Three pairs in 10 levels of a rectangular box, with constant pairing

A grain has 10 twofold levels at ε₁, …, ε₁₀ = 0, 1.4, 2.4, 3.3, 3.8, 7.1, 7.9, 8.1, 8.5, 9. With b_i† creating a pair in level i and n_i = b_i†b_i = 0 or 1, H = Σ 2ε_i n_i − Σ G_ij b_i†b_j, where G_ij = 0.5 for all i and j. Bound the lowest energy E of 6 electrons that are all paired (120 states).

Bounds are rounded outwards (lower ones down, upper ones up). Gaps come from the printed numbers.

The best single filling of three levels gives E ≤ 7.6 − 1.5 = 6.1. Second-order perturbation theory lowers that by 0.5²/1.8 + 0.5²/2.8 + 0.5²/3.8 + 0.5²/4.8 + … (21 terms) ≈ 0.699, to 5.401, which the bounds below show to be over E. ⟨H⟩ is linear in the positive matrix P_ij = ⟨b_i†b_j⟩ of trace 3, and a single pair's energies are ≥ −0.98, 2.06, 4.24, 6.11, …, so E ≥ 3·(−0.98) = −2.94. Yang's cap of 3·8/10 = 12/5 on P's eigenvalues gives E ≥ (12/5)·(−0.98) + (3/5)·2.06 ≥ −1.12.

Projected BCS gives E ≤ 4.834 and diagonalization gives E ≤ 4.798, a gain of 1.302 on the single filling, and gaps are shares of that. Minimizing ⟨H⟩ under more and more conditions that every state obeys (⪰ 0 marks a Gram matrix) gives lower bounds:
(1) P ⪰ 0, ⟨n_i⟩ ≤ 1 and Σ⟨n_i⟩ = 3 (55 moments, 20 ms): E ≥ 0.331, gap 343%. This optimum has |P(1,2)| = 1.00, above √((1 − ⟨n₁⟩)(1 − ⟨n₂⟩)) = √((1 − 1.00)(1 − 1.00)), which (2) forbids.
(2) Holes, ⟨b_i b_j†⟩ ⪰ 0 (55 moments, 20 ms): E ≥ 4.418, gap 29%.
(3) Positive density matrices for all 45 sets of two levels (100 moments, 90 ms): E ≥ 4.418, no gain to these digits.
(4) ⟨n_i n_j⟩ ⪰ 0 and Σ_j ⟨n_i n_j⟩ = 3⟨n_i⟩ (100 moments, 90 ms): E ≥ 4.742, gap 4.3%.
(5) The 20 matrices ⟨m b_i†b_j + (1 − m) b_j b_i†⟩ ⪰ 0, with m = n_k or 1 − n_k and i, j ≠ k (100 moments, 0.1 s): E ≥ 4.742, no gain to these digits.
(6) Both halves of (5) separately, with Σ_(k≠i,j) ⟨n_k b_i†b_j⟩ = 2 P_ij for i ≠ j (460 moments, 0.3 s): E ≥ 4.760, gap 2.9%.
At (5), dropping (2) gives 4.733, (3) gives 4.437 and (4) gives 4.644.

Some of the moments at some of these optima (uncertified), beside the trial states':
optimum | (1) | (2) | (4) | (6) | projected BCS | diagonalization
⟨n₁⟩ | 1.00 | 0.89 | 0.95 | 0.95 | 0.95 | 0.96
⟨n₂⟩ | 1.00 | 0.72 | 0.89 | 0.89 | 0.90 | 0.90
⟨n₃⟩ | 0.54 | 0.62 | 0.74 | 0.75 | 0.76 | 0.75
⟨n₄⟩ | 0.21 | 0.39 | 0.21 | 0.21 | 0.19 | 0.20
⟨n₅⟩ | 0.14 | 0.26 | 0.13 | 0.13 | 0.12 | 0.12
⟨n₆⟩ | 0.03 | 0.03 | 0.02 | 0.02 | 0.02 | 0.02
⟨n₇⟩ | 0.02 | 0.03 | 0.02 | 0.02 | 0.01 | 0.02
⟨n₁₀⟩ | 0.02 | 0.02 | 0.01 | 0.01 | 0.01 | 0.01
P(3,1) | 0.73 | 0.20 | 0.10 | 0.09 | 0.10 | 0.09
P(3,2) | 0.73 | 0.33 | 0.13 | 0.14 | 0.15 | 0.14
P(3,4) | 0.33 | 0.46 | 0.34 | 0.32 | 0.30 | 0.31
P(3,5) | 0.28 | 0.37 | 0.25 | 0.25 | 0.24 | 0.24
P(3,10) | 0.10 | 0.09 | 0.07 | 0.07 | 0.07 | 0.07
P's top eigenvalue | 3.00 | 1.92 | 1.40 | 1.40 | 1.37 | 1.38

In all, E is 4.760 to 4.798, with the lower bound from step (6), whose own certificate isn't printed. Other sectors are bounded by separate runs of step (6) and of the trial states. A single electron added to level 4 blocks it and brings ε = 3.3, for an energy of 8.692 to 8.703, while 3 pairs have 4.760 to 4.798 and 4 have 10.687 to 10.727. The first minus the mean of the other two, an odd–even difference, is 0.929 to 0.980, so an unpaired electron in this level costs energy.